Free energy of the spin-½ anisotropic XY model in a field on the square lattice with two types of bond at T = 3

The infinite square lattice has sites A and B in each cell (x,y). With a bare letter meaning cell 0, the bonds of type 1 are the translates of A–A(0,1), A–B and B–B(0,1); those of type 2 are the translates of A–B(−1,0). Each site has Pauli matrices X, Y, Z, and H is the sum of −2 XᵢXⱼ − YᵢYⱼ over bonds of type 1, XᵢXⱼ + (1/2) YᵢYⱼ over bonds of type 2 and −3 Zᵢ over sites. Bound f = −T ln tr e^(−H/T) per site.

Bounds are rounded outwards (lower ones down, upper ones up). Gaps and their scale Δ come from the printed numbers, and Δ is rounded up.

Cover the lattice with copies of a tile of N sites. The product of their Gibbs states gives Nf ≤ −T ln tr e^(−H_tile/T) + ⟨cut bonds⟩ (Gibbs–Bogoliubov).

The tile 1 = A, 2 = B has these levels.
even number of ↓: on ↑↑, ↓↓, [−6, −1; −1, 6] gives −√37, √37
odd number of ↓: on ↑↓, ↓↑, [0, −3; −3, 0] gives −3, 3
The trace is e^(2.02759) + e^(1) + e^(−1) + e^(−2.028) ≈ 10.814, and the cut bonds average zero, so f ≤ −3.5712.

The tile 1 = A(0,−1), 2 = B(0,−1), 3 = A, 4 = B, repeated by (1,0) and (0,2), has these levels.
even number of ↓: the characteristic polynomial has the factor E⁴ − 224E² + 10368, and the levels are −12.596, −8.084, 0 (×4), 8.084, 12.596
odd number of ↓: −6 − 2√10, −6 (×2), 6 − 2√10, −6 + 2√10, 6 (×2), 6 + 2√10
With them unrounded, the trace is e^(4.20) + e^(4.11) + e^(2.69) + 2e^(2) + e^(0.11) + … ≈ 163.38, so f ≤ −3.8220.

These are the bounds from the tiles found to keep the most squared coupling, with times that leave out that search.
N | bonds kept | f ≤ | time
2 | 1 of 4 | −3.5712 | 0.01 s
4 | 4 of 8 | −3.8220 | <0.01 s
6 | 7 of 12 | −3.9163 | <0.01 s
8 | 10 of 16 | −3.9639 | 0.03 s
10 | 13 of 20 | −3.9926 | 0.2 s

Now order the sites by y, then x, then letter. Give each a shield, a few earlier sites, and let h be its bonds to earlier sites plus its field. By strong subadditivity, f is at least the mean over sites of ⟨h⟩ − T[S(site and shield) − S(shield)]. Each term alone is at least −T ln λmax(R), where R is e^(−h/T) traced over the site.
A has the earlier neighbours B(−1,0), A(0,−1), and R has eigenvalues 3.250, 3.501, 4.477, 4.728. Its shield then grows by B(0,−1), A(1,−1), B(1,−1).
B has the earlier neighbours A, B(0,−1), and R has eigenvalues 3.086, 3.637, 5.635, 6.186. Its shield then grows by A(1,−1), B(1,−1), B(−1,0).
So −(3/2) ln(4.728 × 6.186) gives f ≥ −5.07. The Markov entropy decomposition instead minimizes that mean over density matrices that agree wherever their images under H's symmetries overlap, with shields grown to k sites. Its gap to the best tiling's f ≤ −3.9926 is given relative to Δ = 2.24, the most that the best lower bound lets f lie below −T ln 2.
k | unknown averages | f ≥ | gap/Δ | time
2 | 30 | −4.5255 | 24% | 0.08 s
3 | 68 | −4.3808 | 17% | 0.1 s
4 | 404 | −4.3298 | 15% | 0.9 s
5 | 1559 | −4.3171 | 14% | 21 s

These are some uncertified averages in the density matrices that attain those bounds.
average | k = 2 | k = 3 | k = 5
⟨XX⟩ on A, A(0,1) | 0.636 | 0.628 | 0.634
⟨YY⟩ on A, A(0,1) | 0.135 | 0.149 | 0.133
⟨XX⟩ on A, B | 0.638 | 0.660 | 0.656
⟨YY⟩ on A, B | 0.139 | 0.092 | 0.123
⟨XX⟩ on A, B(−1,0) | −0.619 | −0.616 | −0.575
⟨YY⟩ on A, B(−1,0) | −0.095 | −0.057 | −0.044
⟨Z⟩ on A | 0.428 | 0.437 | 0.443
⟨XX⟩ on A, B(0,−1) | 0.777 | 0.622 | 0.592
⟨XX⟩ on B(−1,0), A(0,−1) | −0.778 | −0.645 | −0.568

For comparison, the high-temperature series −T ln 2 − (137/16)T⁻¹ + (14369/384)T⁻³ is no bound. It is set beside the bounds on f here.
T | k = 3 ≥ | tiles ≤ | series
12 | −9.027 | −8.946 | −9.010
6 | −5.514 | −5.327 | −5.413
3 | −4.381 | −3.992 | −3.548
3/2 | −4.221 | −3.639 | 4.339
3/4 | −4.240 | −3.559 | 76.761